An electron in an island with two mirror planes and 10 facets

In nm, the crystal is cut out by z ≥ 0, x ≤ 6, z ≤ 4, x + y ≤ 8 and y + 2z ≤ 10, with their images under sign changes of x and y. Bound the lowest eigenvalue λ of the continuum −∇² with hard walls, and the confinement energy 38.1λ/m meV for an effective mass of m = 0.13 electron masses.

Bounds are rounded outwards (lower ones down, upper ones up). Gaps, percentages and energies in meV come from the printed bounds.

facet | copies | corners | area | distance from (0, 0, 2) | copies×area/distance
z = 0 | 1 | (−6, −2, 0), (0, −8, 0), (6, −2, 0), (6, 2, 0), (0, 8, 0), (−6, 2, 0) | 120 | 2 | 60
x = 6 | 2 | (6, −2, 0), (6, 2, 0), (6, 2, 4), (6, −2, 4) | 16 | 6 | 16/3
z = 4 | 1 | (−6, −2, 4), (6, −2, 4), (6, 2, 4), (−6, 2, 4) | 48 | 2 | 24
x + y = 8 | 4 | (6, 2, 0), (0, 8, 0), (0, 8, 1), (6, 2, 4) | 15√2 | 4√2 | 15
y + 2z = 10 | 2 | (−6, 2, 4), (6, 2, 4), (0, 8, 1) | 18√5 | 6√5/5 | 30

The volume is 80 + 64 + 32 + 160 + 72 = 408, and a ball of that volume has a lower level (Faber–Krahn), so λ ≥ 0.4662. A trial state that is constant on scaled copies of the surface gives λ ≤ π²Σ(area/distance)/(3×volume) ≈ π²×134.33/(3×408.00), at most 1.084.

The section at height z has the area S = 120 for 0 ≤ z ≤ 1 and 112 + 16z − 8z² for 1 ≤ z ≤ 4. By Faber–Krahn in the plane it costs at least V = (2.4048255…)²π/S, so the lowest level of −f″ + Vf is a lower bound. With each slab's least V, integrate −f″ + Vf = 0.783f downwards from f(4) = 0:

down to z | largest S | V ≥ | −f′/f
3.75 | 59.50 | 0.305 | 3.96
3.5 | 70.00 | 0.259 | 1.91
3.25 | 79.50 | 0.228 | 1.19
3 | 88.00 | 0.206 | 0.805
2.75 | 95.50 | 0.190 | 0.544
2.5 | 102.0 | 0.178 | 0.344
2.25 | 107.5 | 0.169 | 0.173
2 | 112.0 | 0.162 | 0.015
1.75 | 115.5 | 0.157 | −0.143
1.5 | 118.0 | 0.153 | −0.314
1.25 | 119.5 | 0.152 | −0.515
1 | 120.0 | 0.151 | −0.776
0.75 | 120.0 | 0.151 | −1.17
0.5 | 120.0 | 0.151 | −1.88
0.25 | 120.0 | 0.151 | −3.90
0 | 120.0 | 0.151 | −314

With no node, λ ≥ 0.783. Among states even under x → −x and y → −y, Liu's Crouzeix–Raviart bound (11490 faces) puts the first two levels above 0.739 and 1.15. Given the second, Lehmann–Goerisch turns each Ritz upper bound into a lower one, here with polynomials on 77 tetrahedra:

degree | functions | lower | upper | gap/upper | time
2 | 93 | 0.773 | 0.866 | 11% | 20 ms
3 | 323 | 0.8370 | 0.8405 | 0.42% | 40 ms
4 | 778 | 0.83909 | 0.83969 | 0.071% | 90 ms
6 | 2671 | 0.839478 | 0.839560 | 0.0098% | 0.4 s

With 0.839478 ≤ λ ≤ 0.839560, the energy is 246.031 to 246.056 meV, of which Faber–Krahn proves 56% and the slices 93%. The lowest level that is odd under x → −x lies in [1.0685, 1.0699], by the same method, so it is 67.09 to 67.54 meV higher. The lowest level that is odd under y → −y lies in [1.2362, 1.2381], by the same method, so it is 116.24 to 116.83 meV higher.